Is Seidl's plan optimal for five particles with a Lorentzian repulsion?

On a continuous line, the unit cells from x = 0 to 10 have constant densities ρ = A 0.9, B 0.8, C 0.7, D 0.6, E 0.5, F 0.4, G 0.4, H 0.3, J 0.2, K 0.2. Pairs at distance d repel with w = 4/(d² + 4). V is the least mean repulsion of any plan, a joint distribution of the 5 positions with density ρ.

Bounds on V are rounded outwards (lower ones down, upper ones up), and percentages come from the printed numbers. Numbers after “at least” are rounded down, and those after “within” up.

With ∫xρ = 18.4 and ∫x²ρ ≈ 102.667, the mean d² of a pair is at most (1/2)(102.667 − 338.56/5) ≈ 17.48, which would need a fixed centre of mass. As w is falling and convex in d², V ≥ 1.862.

The running totals of ρ are 0.9, 1.7, 2.4, 3, 3.5, 3.9, 4.3, 4.6, 4.8, 5. Seidl's plan puts particles where they reach t, t + 1, t + 2, t + 3 and t + 4, for t uniform in (0, 1), moving linearly through
t | positions | repulsion, at the unrounded positions
0 | 0, 1.13, 2.43, 4, 6.25 | 3.891
0.3 | 0.33, 1.5, 2.86, 4.6, 7 | 3.657
0.4 | 0.44, 1.63, 3, 4.8, 7.33 | 3.558
0.5 | 0.56, 1.75, 3.17, 5, 7.67 | 3.460
0.6 | 0.67, 1.88, 3.33, 5.25, 8 | 3.353
0.7 | 0.78, 2, 3.5, 5.5, 8.5 | 3.212
0.8 | 0.89, 2.14, 3.67, 5.75, 9 | 3.085
0.9 | 1, 2.29, 3.83, 6, 9.5 | 2.969
1 | 1.13, 2.43, 4, 6.25, 10 | 2.870
Integrating over t gives V ≤ 3.4213. The plan would be optimal if w were convex in d, but w is concave below d ≈ 1.15. The tangent at d = 2 stays under w down to 0, and using it on that stretch makes w convex and gives V ≥ 3.3636. The two differ because neighbours come within 1.13.

A plan on cell centres becomes a continuous one, with the same distances, when all particles slide together across their cells. This one gives V ≤ 3.516:
probability | cells | d | repulsion, rounded
0.3 | ABCEG | 1, 2, 4, 6, 1, 3, 5, 2, 4, 2 | 4.0456
0.1 | ABDEH | 1, 3, 4, 7, 2, 3, 6, 1, 4, 3 | 3.5985
0.1 | ABDFH | 1, 3, 5, 7, 2, 4, 6, 2, 4, 2 | 3.3211
0.1 | ABDFJ | 1, 3, 5, 8, 2, 4, 7, 2, 5, 3 | 3.0255
0.1 | ACCEH | 2, 2, 4, 7, 0, 2, 5, 2, 5, 3 | 3.8590
0.1 | ACDFK | 2, 3, 5, 9, 1, 3, 7, 2, 6, 4 | 2.9758
0.1 | ACDGK | 2, 3, 6, 9, 1, 4, 7, 3, 6, 3 | 2.7456
0.1 | BBDFJ | 0, 2, 4, 7, 2, 4, 7, 2, 5, 3 | 3.4966

For a lower bound, take any plan and round each coordinate up or down at random, independently and without bias, to a mesh of spacing h. That adds a variance of h²/6 on average, so if w″ ≤ κ the repulsion rises by at most κh²/6 for each pair, or 5κh²/3 in all. Here w″ peaks at d² = 4, and κ = 0.125 suffices. Whatever the plan, each cell's weight goes equally to its ends, giving node occupations m. So for any potential u on the nodes, the rounded plan costs at least the mesh bound, Σmu + min(repulsion − Σu), minimized over all their configurations. For h = 1, with an optimal u rounded:
x = 0, 1, 2, 3, 4, 5, 6, 7, 8, 9, 10: m = 0.45, 0.85, 0.75, 0.65, 0.55, 0.45, 0.4, 0.35, 0.25, 0.2, 0.1; u = 1.157, 1.682, 1.873, 1.825, 1.742, 1.418, 1.056, 0.694, 0.385, 0.174, 0
Rounded down, Σmu is 6.9339 and the minimum is −3.5020, with particles at 1, 1, 3, 4 and 7.

Finer meshes, with upper bounds from sliding plans across cells of side h (the best of which stands for V in gap/V), give
h | nodes | mesh bound | 5κh²/3, rounded up | V ≥ | V ≤ | gap/V | time
1 | 11 | 3.431 | 0.209 | 3.222 | 3.516 | 8.6% | 0.03 s
1/2 | 21 | 3.425 | 0.053 | 3.372 | 3.443 | 2.1% | 0.08 s
1/4 | 41 | 3.4213 | 0.0131 | 3.4082 | 3.4259 | 0.52% | 1 s

The best of these bounds are 3.4082 ≤ V ≤ 3.4213, so Seidl's plan is within 0.39%, but not proved optimal. Changing the range in w = s/(d² + s), and taking the better of the mesh h = 1/4 and the bounds from Seidl's plan:
s | V ≥ | V ≤ | Seidl's plan | which is
0.25 | 0.4540 | 0.4541 | 0.4541 | optimal, as the tangent at d = 0.5 leaves w unchanged at all its distances
1 | 1.4390 | 1.4391 | 1.4391 | optimal, as the tangent at d = 1 leaves w unchanged at all its distances
9 | 4.90372 | 4.91367 | 4.91860 | too high by at least 0.10%
36 | 7.3713 | 7.3764 | 7.4186 | too high by at least 0.57%